The dipole moment μ_z of H₂CBe from density matrices under an energy cap

H₂CBe is planar (yz), with C–Be in that order along the twofold axis z. It has C–H = 1.10 Å, C–Be = 1.54 Å and ∠HCBe = 123°. Ĥ is the Coulomb Hamiltonian of 8 electrons (4 more are frozen) in 8 orbitals: 3a₁² 1b₂² 4a₁² 1b₁² of Hartree–Fock (RHF) in cc-pVDZ, and the lowest 4 of the 6 virtual combinations closest to the ANO-RCC-MB space. Its rounded integrals define a finite-basis problem, not the continuum one. Energies are in mEh, with totals counted from E(RHF) = −53.503 Eh. The Fock levels are 3a₁ −827 (54% on C), 1b₂ −507 (54% on C), 4a₁ −441 (61% on C), 1b₁ −249 (57% on C), 5a₁ −9 (96% on Be), 2b₂ 126 (95% on Be), 2b₁ 240 (57% on Be) and 6a₁ 523 (44% on C). Percentages are uncertified weights of orbitals on sets of like atoms and, below, of vectors in excitations i → a of the RHF determinant (only the largest are listed).

ψ is the lowest of 492 ¹A₁ states (in C₂v), and A is the dipole moment μ_z, Σqz over all charges q, about the centre of nuclear charge (in D). Operators are projected on these states. Enclose ⟨A⟩ in ψ by semidefinite programs over the 352 elements of the one- and two-electron density matrices, given the electron number N, the spin S and an upper bound U on the energy. Bounds are rounded outwards. Widths are taken from the printed bounds; other table entries, intermediate steps and diagnostics use unrounded values.

The one-electron matrix of A has the rounded eigenvalues −9.41, −5.56, −5.54, −2.06, 1.25, 2.09, 3.56, 4.86, and the frozen electrons add −6.86. Filling the unrounded ones from either end with 4 pairs gives A₋ = −52.1 ≤ A ≤ A₊ = 16.7. Shell by shell, RHF gives −6.858 (frozen electrons) + 2×2.605 (3a₁) + 2×3.259 (1b₂) + 2×0.493 (4a₁) − 2×0.741 (1b₁) ≈ 4.37. Every state has ⟨O†O⟩ ≥ 0 for O ~ aa (D), a†a† (Q) and a†a (G), and ⟨O†O + OO†⟩ ≥ 0 for aaa (T1) and a†aa (T2). For O ~ a†a that keep its spin and spatial symmetry, the eigenstate ψ also obeys 8 Brillouin equations ⟨[Ĥ, O]⟩ = 0 (B) and, being the lowest, stability, ⟨[O†, [Ĥ, O]]⟩ ≥ 0 (St). So ⟨A⟩ lies between the extremes of A over all density matrices that pass these tests and have ⟨Ĥ⟩ ≤ U; no gap is needed. With U = −53.76, from full CI, verified dual solutions give these intervals, whose widths are in units of 1.03, the distance from RHF's 4.37 to the uncertified true 3.34:
conditions | largest block | seconds | energy ≥ | ⟨A⟩ | width
D and occupations ≤ 2 | 16 | 0.45 | −1919 | [−31.4, 16.6] | 47
DQ | 16 | 0.47 | −347 | [−19.1, 7.8] | 26
DQG | 24 | 0.94 | −82 | [−3.7, 4.8] | 8.3
DQG + B | 24 | 0.96 | −82 | [−2.8, 3.8] | 6.4
DQG + T1 + T2 | 160 | 25 | −72 | [−2.8, 3.9] | 6.5
DQG + T1 + T2 + B | 160 | 25 | −72 | [−1.9, 3.5] | 5.2

B removes 22% of the DQG width. It cannot raise the energy bound, since the relaxed set is closed under orbital rotations. T1 and T2 take the distance from that bound to U from 28.24 to 18.24, for which a square-root law predicts a width of 8.5×√(18.24/28.24) ≈ 6.8; it is 6.7. Keeping occupations between 0 and 2, DQG + B gives [−3.8, 4.0] without D, [−3.8, 4.0] without Q and [−18.9, 4.6] without G.

On states of this N and S, with the squares O†O sorted by O's spin, the DQG certificates read, with rounded multipliers, A + 3.7 ⪰ 0.0530(U − Ĥ) + squares, whose mean in ψ includes 30% from singlet G, 29% from singlet Q and 25% from triplet G; and 4.8 − A ⪰ 0.105(U − Ĥ) + squares, whose mean in ψ includes 66% from singlet G, 14% from triplet G and 7.6% from singlet Q. DQG's extreme one-electron density matrices (uncertified) differ most in:
element | of A | at the minimum | in ψ | at the maximum
5a₁ | −8.6 | 1.046 | 0.050 | 0.043
1b₁ | −0.74 | 0.915 | 1.905 | 1.891
1b₂–2b₂ | 1.63 | −0.117 | −0.032 | 0.009
3a₁–6a₁ | 0.03 | −0.071 | −0.010 | 0.015
The minimum has |⟨[Ĥ, O]⟩| = 160 for the rotation of 1b₂ into 2b₂, and a violated doublet T2 condition, led by a†(2b₁) a(5a₁) a(1b₁). The maximum has |⟨[Ĥ, O]⟩| = 120 for the rotation of 1b₁ into 2b₁, and a violated doublet T2 condition, led by a†(2b₁) a(6a₁) a(1b₁).

Looser caps give these intervals, beside the extremes over genuine states under the same cap:
cap U | all ¹A₁ states (uncertified) | DQG | DQG + B | DQG + B + St
none | – | [−52.1, 16.7] | [−50.2, 9.2] | [−27.6, 5.4]
0 (RHF) | [−2.2, 7.5] | [−6.0, 7.7] | [−4.8, 4.7] | [−4.8, 4.6]
−51.0 (CISD) | [2.2, 4.4] | [−3.8, 5.1] | [−2.9, 4.0] | [−2.9, 4.0]
−53.76 (full CI) | [3.27, 3.40] | [−3.7, 4.8] | [−2.8, 3.8] | [−2.8, 3.8]

With no cap, B and St leave 48% of DQG's interval, and B alone 86%. The RHF value, 4.37, is first excluded by DQG + B, and DQG + T1 + T2 + B proves that correlation in this space lowers ⟨A⟩ by 0.8 to 6.3 D. The sign of ⟨A⟩ is left open.